Completing the square for He₂H₇¹⁰⁺ as a heptagonal umbrella

Nucleus 1 (charge 2) is at (0,0,0); nuclei 2–8 (charge 1) are at height z = −0.72, 1.38 from the z axis, at azimuths 0°, 360/7°, …, 2160/7°; nucleus 9 (charge 2) is at (0,0,0.72). They are held fixed. An electron in ℝ³, at distances r₁, …, r₉ from them, has H = −½Δ − 2/r₁ − 1/r₂ − … − 1/r₈ − 2/r₉ in atomic units. We bound its ground energy E from below by an inequality that holds point by point.

Bounds are rounded outwards (lower ones down, upper ones up). Gaps, and the percentages of them closed, come from the printed numbers.

For any real vector field F, ‖∇ψ + Fψ‖² ≥ 0 shows that E is at least the infimum of W = V + ½div F − ½|F|², V being H's potential. With unit vectors uᵢ pointing away from the nuclei, div uᵢ = 2/rᵢ. So F = 2u₁ + u₂ + u₃ + u₄ + u₅ + u₆ + u₇ + u₈ + 2u₉ cancels V exactly, but reaches |F| = 11 far away and proves only E ≥ −60.5.

The point group C₇v makes the sites within {2–8} equivalent. The distances are
site | to 1 | to 2–8 | to 9
1 | – | 1.56 (×7) | 0.72
2 | 1.56 | 1.20 (×2), 2.16 (×2), 2.69 (×2) | 1.99
9 | 0.72 | 1.99 (×7) | –

Keep those cusps but let F = Σ fᵢuᵢ weaken with tᵢ = rᵢ/(rᵢ + 1.5). Then V + ½div F = Σ [(fᵢ − Zᵢ)/rᵢ + ½uᵢ·∇fᵢ], Zᵢ being the charges. Tuning the coefficients, and then searching among round ones nearby, gives
f₁ = 2 − 2t₁ − t₁² − 0.5t₁(t₂+t₃+t₄+t₅+t₆+t₇+t₈) + t₁t₉,
f₂ = 1 − 3t₂ − 3t₂² − t₂t₁ + 2t₂(t₃+t₈) + 2t₂(t₄+t₇) − t₂(t₅+t₆) + t₂t₉,
f₉ = 2 − 3t₉² + t₉t₁,
and the others by symmetry. Far away every t is 1, so Σ fᵢ = (−3.5) + 7×1 + 0 = 3.5 and W = −6.125. At some nearer points, in floating point, with W from the two rounded columns before it:
point | all tᵢ | all fᵢ | V + ½div F | ½F² | W
centroid | 0.24 0.48 0.48 0.48 0.48 0.48 0.48 0.48 0.44 | 1.15 0.35 0.35 0.35 0.35 0.35 0.35 0.35 1.52 | −6.908 | 2.535 | −9.443
midway 1–9 | 0.19 0.54 0.54 0.54 0.54 0.54 0.54 0.54 0.19 | 1.25 0.25 0.25 0.25 0.25 0.25 0.25 0.25 1.93 | −7.805 | 0.089 | −7.894
midway 2–3 | 0.49 0.29 0.29 0.52 0.61 0.64 0.61 0.52 0.56 | 0.21 0.67 0.67 −0.04 0.11 0.44 0.11 −0.04 1.34 | −6.367 | 1.959 | −8.326
midway 1–2 | 0.34 0.34 0.43 0.53 0.58 0.58 0.53 0.43 0.46 | 0.77 0.59 0.34 0.16 0.29 0.29 0.16 0.34 1.52 | −6.914 | 1.760 | −8.674
midway 2–9 | 0.32 0.40 0.47 0.55 0.59 0.59 0.55 0.47 0.40 | 0.83 0.51 0.33 0.18 0.27 0.27 0.18 0.33 1.65 | −6.724 | 2.460 | −9.184
At a nucleus W stays finite, but can depend on the direction of approach: −9.50 ± 0.02 at 1, −8.12 ± 1.56 at 2 and −8.81 ± 0.93 at 9. The lowest value that a search finds is −9.764, at the distances 0.39, 1.6, 1.3, 1.4, 1.6, 1.8, 1.9, 1.8, 0.71 from the nuclei. Points prove nothing between them, so interval arithmetic covers space, up to symmetry, with about 20000 boxes, and proves W ≥ −9.77 in all of them and beyond. Hence E ≥ −9.77.

W is concave in the coefficients, so tuning them is a convex problem. The proved floors below come from unrounded coefficients, tuned with a penalty on their size and a margin far away to spare boxes; the last column is the optimum without those, on sample points and uncertified. If ten million boxes give no proof, the penalty is raised, and the table counts only the last try. Gaps are measured from the top of −9.219 ≤ E ≤ −9.202, which 17 Sturmian shells give in 3.4 s.
terms in fᵢ | coefficients | E ≥ | gap/(−E) | boxes | time | optimum
tᵢ | 3 | −12.6 | 37% | 2000 | 0.3 s | −12.4
up to tᵢ² | 6 | −10.9 | 18% | 200000 | 0.6 s | −10.8
up to tᵢ⁴ | 12 | −10.4 | 13% | 200000 | 0.8 s | −10.3
up to tᵢ², tᵢtⱼ | 15 | −9.38 | 1.9% | 9000000 | 81 s | −9.34
up to tᵢ³, tᵢtⱼ | 18 | −9.38 | 1.9% | 2000000 | 15 s | −9.28
up to tᵢ⁴, tᵢtⱼ, tᵢ²tⱼ, tᵢtⱼ² | 39 | −9.33 | 1.4% | 2000000 | 18 s | −9.23
Row 5's own tuning proved only −9.4, so it shows the floor of an earlier field in its family.

From the optimum −10.8, two more powers of tᵢ close 31% of the gap, and the products tᵢtⱼ instead close 91%. Leaving out one product and its symmetric partners lowers the optimum −9.34 to −9.58 for t₂t₉ (1.99 apart), −9.54 for t₁t₉ (0.72 apart) and −9.53 for t₁t₂ (1.56 apart), but widens the fourth row's optimal gap by under a fifth for t₂t₃ (1.20 apart), t₂t₄ (2.16 apart) or t₂t₅ (2.69 apart).